Beyond T2 with three-electron density matrices: FNCO with C–O at 1.4 Å, (6e, 6o)

The model geometry is planar Cs, with these bond lengths in Å: C–O 1.15; C–N 1.20; N–F 1.35. Angles: O–C–N 163°, F–N–C 132°. Dihedral: O–C–N–F 180°. From there C–O is set to 1.4 Å, the pieces moving rigidly. H is the Coulomb Hamiltonian of 6 electrons in the 6 natural orbitals of a ¹A′ CASSCF/STO-3G solution, with 12 inner orbitals (10 a′, 2 a″) kept full. This finite model is defined by its integrals in double precision, and its lower bounds say nothing about the continuum.

Orbitals (Cs labels; main atomic weights):
1 (a′): σ(C–O); O 2p 57%, C 2p 22%
2 (a″): π(C–N); N 2p 57%, C 2p 40%
3 (a′): in-plane π(C–O); O 2p 64%, C 2p 29%
4 (a′): in-plane π*(C–O); C 2p 50%, O 2p 36%
5 (a″): π*(C–N); C 2p 54%, N 2p 40%
6 (a′): σ*(C–O); O 2p 41%, C 2s 33%

The determinant Φ with occupations |222000⟩ lies at −262.8275 hartree. E is H's lowest singlet eigenvalue, in millihartree (mEh) from there, and −E will be called the correlation energy. How much of the gap that the two-electron conditions leave do the four three-electron conditions close, and which of them matter?

Energy bounds are rounded outwards (lower ones down, upper ones up). The gaps and percentages that follow come from the printed numbers, except the last sentence's shares, which are rounded to add up to 100%.

⟨H⟩ is linear in the one- and two-electron density matrices (the moments), so its minimum under conditions that every state obeys is a lower bound, here certified in interval arithmetic. The minimizing moments are called the optimum. With annihilators a, occupations n = a†a and their total N, ⟨B†B⟩ ≥ 0 for any linear combination B of monomials aa (D), a†a† (Q) or a†a (G). For aaa (T1) or a†aa (T2), the three-electron terms cancel in ⟨B†B + BB†⟩ ≥ 0. The moments are spin-invariant, and obey the sum rules ⟨X(N − 6)⟩ = ⟨XS_z⟩ = 0 for X = 1 or a†a.

Full CI (95 ¹A′ functions) gives a state Ψ with the leading weights |222000⟩ 0.863, |220200⟩ 0.061, |202020⟩ 0.033, |121101⟩ 0.022, |022002⟩ 0.0077, |200220⟩ 0.0026. Ψ proves E ≤ −146.9117 and is numerically exact, so a lower bound's gap to that is its own slack. With two-electron moments alone:
conditions | E ≥ | gap | gap over −E | seconds
DQG | −159.39 | 12.4783 | 8.5% | 0.1
DQG+T1 | −150.47 | 3.5583 | 2.4% | 0.1
DQG+T1+T2 | −147.502 | 0.5903 | 0.40% | 0.6

T1 and T2 each ask only that a sum of two squares be positive. With three-electron moments as further unknowns, each square can be held positive alone: ⟨B†B⟩ ≥ 0 for B of type aaa (D3) and a†a†a† (Q3), which add up to T1, and a†aa (E3) and a†a†a (F3), which add up to T2. The sum rules, now also with X = a†a†aa, tie the 20 electron triples to the 15 pairs. The unknowns grow from 204 to 1,579, and the new conditions are matrices of these sizes, by spatial symmetry.
operators | a′ | a″
D3, Q3, spin 1/2 | 36 | 34
D3, Q3, spin 3/2 | 8 | 12
E3, F3, spin 1/2 | 112 | 104
E3, F3, spin 3/2 | 44 | 46

Each line below adds some of them to DQG+T1+T2. An eigenvalue is the least value of a condition's mean square over B with coefficients of norm 1, and the last column has those below −10⁻⁵ of the conditions left out, at the optimum found. That optimum is uncertified. Its three-electron moments do not enter ⟨H⟩ and need not be unique, so one violated inequality can sometimes be mended at no cost, even where the whole condition cannot.
added | E ≥ | gap over −E | share of the DQG+T1+T2 gap closed | seconds | eigenvalues
D3 and Q3 | −147.501 | 0.40% | 0.2% | 3.7 | E3 −0.0046, F3 −0.0049
E3 | −146.9785 | 0.045% | 89% | 5.3 | D3 −0.00004, Q3 −0.00084, F3 −0.0011
F3 | −146.9991 | 0.059% | 85% | 4.8 | D3 −0.00090, Q3 −0.00003, E3 −0.0010
E3 and F3 | −146.9282 | 0.011% | 97% | 6.4 | Q3 −0.00001
all four | −146.9270 | 0.010% | 97% | 6.3 | –

With D3 and Q3, the optimum violates F3, for example on orbitals 1 [σ(C–O)], 2 [π(C–N)] and 6 [σ*(C–O)]. Take B₁ = a†₂↑a†₆↑a₁↓ and B₂ = a†₁↑a†₂↑a₆↓.
rounded mean of | Ψ | optimum
B₁†B₁ = n₁↓(1−n₂↑)(1−n₆↑) = n₁↓ − n₁↓n₂↑ − n₁↓n₆↑ + n₁↓n₂↑n₆↑ | 0.0362 | 0.0367
B₂†B₂ = (1−n₁↑)(1−n₂↑)n₆↓ | 0.0005 | 0.0004
B₁†B₂ = (1−n₂↑)a†₁↑a†₁↓a₆↓a₆↑ | −0.0039 | −0.0057
In the last column the cross term's size exceeds the Cauchy–Schwarz limit √(0.0367×0.0004) = 0.0038. For B = B₁ + 5B₂, ⟨B†B⟩ = 0.0367 + 25×0.0004 − 10×0.0057 = −0.0103, against 0.0097 in Ψ. T2 lets this pass, because the optimum's ⟨BB†⟩ is about 22, which makes up for it. Imposing this 2×2 block alone gains next to nothing.

With E3, the optimum violates F3, for example on orbitals 1 [σ(C–O)], 2 [π(C–N)], 3 [in-plane π(C–O)], 4 [in-plane π*(C–O)], 5 [π*(C–N)] and 6 [σ*(C–O)]. Take B₁ = a†₅↑a†₅↓a₃↓, B₂ = a†₆↑a†₆↓a₄↓, B₃ = a†₂↑a†₂↓a₃↓ and B₄ = a†₁↑a†₁↓a₄↓.
rounded mean of | Ψ | optimum
B₁†B₁ = n₃↓(1−n₅↑)(1−n₅↓) = n₃↓ − n₃↓n₅↑ − n₃↓n₅↓ + n₃↓n₅↑n₅↓ | 0.88278 | 0.88258
B₂†B₂ = n₄↓(1−n₆↑)(1−n₆↓) | 0.06490 | 0.06494
B₃†B₃ = (1−n₂↑)(1−n₂↓)n₃↓ | 0.03372 | 0.03376
B₄†B₄ = (1−n₁↑)(1−n₁↓)n₄↓ | 0.00273 | 0.00282
B₁†B₂ = a†₃↓a₅↓a₅↑a†₆↑a†₆↓a₄↓ = a†₃↓a†₆↑a†₆↓a₅↓a₅↑a₄↓ | −0.00037 | −0.00038
B₁†B₃ = n₃↓a†₂↑a†₂↓a₅↓a₅↑ | −0.17227 | −0.17238
B₁†B₄ = a†₃↓a₅↓a₅↑a†₁↑a†₁↓a₄↓ = a†₁↑a†₁↓a†₃↓a₅↓a₅↑a₄↓ | 0.00344 | 0.00360
B₂†B₃ = a†₄↓a₆↓a₆↑a†₂↑a†₂↓a₃↓ = a†₂↑a†₂↓a†₄↓a₆↓a₆↑a₃↓ | 0.00039 | 0.00037
B₂†B₄ = n₄↓a†₁↑a†₁↓a₆↓a₆↑ | −0.01183 | −0.01187
B₃†B₄ = a†₃↓a₂↓a₂↑a†₁↑a†₁↓a₄↓ = a†₁↑a†₁↓a†₃↓a₄↓a₂↓a₂↑ | −0.00071 | −0.00001
For B = 2B₁ − B₂ + 10B₃ − 7B₄, the last column gives ⟨B†B⟩ = 4×0.88258 + 0.06494 + 100×0.03376 + 49×0.00282 + 4×0.00038 − 40×0.17238 − 28×0.00360 − 20×0.00037 − 14×0.01187 + 140×0.00001 = −0.05722, against 0.04213 in Ψ. T2 lets this pass, because the optimum's ⟨BB†⟩ is about 50, which makes up for it. Imposing this 4×4 block alone gives E ≥ −146.9782, closing 0.4% of the gap of that rung.

With F3, the optimum violates E3, for example on orbitals 1 [σ(C–O)], 2 [π(C–N)], 3 [in-plane π(C–O)], 5 [π*(C–N)] and 6 [σ*(C–O)]. Take B₁ = a†₃↓a₂↓a₂↑, B₂ = a†₃↓a₁↓a₁↑, B₃ = a†₃↓a₆↓a₆↑ and B₄ = a†₃↓a₅↓a₅↑.
rounded mean of | Ψ | optimum
B₁†B₁ = n₂↑n₂↓(1−n₃↓) = n₂↑n₂↓ − n₂↑n₂↓n₃↓ | 0.07631 | 0.07632
B₂†B₂ = n₁↑n₁↓(1−n₃↓) | 0.06524 | 0.06521
B₃†B₃ = (1−n₃↓)n₆↑n₆↓ | 0.00314 | 0.00326
B₄†B₄ = (1−n₃↓)n₅↑n₅↓ | 0.00319 | 0.00319
B₁†B₂ = (1−n₃↓)a†₂↑a†₂↓a₁↓a₁↑ | 0.00016 | 0.00013
B₁†B₃ = (1−n₃↓)a†₂↑a†₂↓a₆↓a₆↑ | −0.00055 | −0.00023
B₁†B₄ = (1−n₃↓)a†₂↑a†₂↓a₅↓a₅↑ | −0.01550 | −0.01536
B₂†B₃ = (1−n₃↓)a†₁↑a†₁↓a₆↓a₆↑ | −0.01183 | −0.01198
B₂†B₄ = (1−n₃↓)a†₁↑a†₁↓a₅↓a₅↑ | −0.00034 | −0.00038
B₃†B₄ = (1−n₃↓)a†₆↑a†₆↓a₅↓a₅↑ | 0.00023 | −0.00055
For B = 2B₁ + B₂ + 5B₃ + 9B₄, the last column gives ⟨B†B⟩ = 4×0.07632 + 0.06521 + 25×0.00326 + 81×0.00319 + 4×0.00013 − 20×0.00023 − 36×0.01536 − 10×0.01198 − 18×0.00038 − 90×0.00055 = −0.02280, against 0.03529 in Ψ. T2 lets this pass, because the optimum's ⟨BB†⟩ is about 87, which makes up for it. Imposing this 4×4 block alone gives E ≥ −146.9989, closing 0.2% of the gap of that rung.

The optima can be compared with Ψ. In this selection, n with no arrow counts both spins, and S is an orbital's spin.
rounded mean of | Ψ | all four | DQG+T1+T2 | DQG
n₁ | 1.951 | 1.951 | 1.949 | 1.941
n₂ | 1.922 | 1.922 | 1.922 | 1.912
n₃ | 1.839 | 1.839 | 1.840 | 1.830
n₄ | 0.160 | 0.160 | 0.159 | 0.170
n₅ | 0.078 | 0.078 | 0.079 | 0.088
n₆ | 0.049 | 0.049 | 0.051 | 0.059
a†₄↑a†₄↓a₃↓a₃↑ | −0.243 | −0.243 | −0.242 | −0.242
a†₅↑a†₅↓a₂↓a₂↑ | −0.188 | −0.188 | −0.188 | −0.196
a†₆↑a†₆↓a₁↓a₁↑ | −0.097 | −0.097 | −0.099 | −0.104
S₁·S₆ | −0.012 | −0.012 | −0.012 | −0.017
S₃·S₄ | −0.012 | −0.012 | −0.012 | −0.010

So −146.9270 ≤ E ≤ −146.9117. The three-electron conditions divide the gap by about 0.5903/0.0153 = 39, for 11 times the run time. What is left is the sum of the certificate's squares in Ψ. In the one found, before rounding, E3 holds 51%, F3 holds 42%, Q3 holds 6% and the others 1%.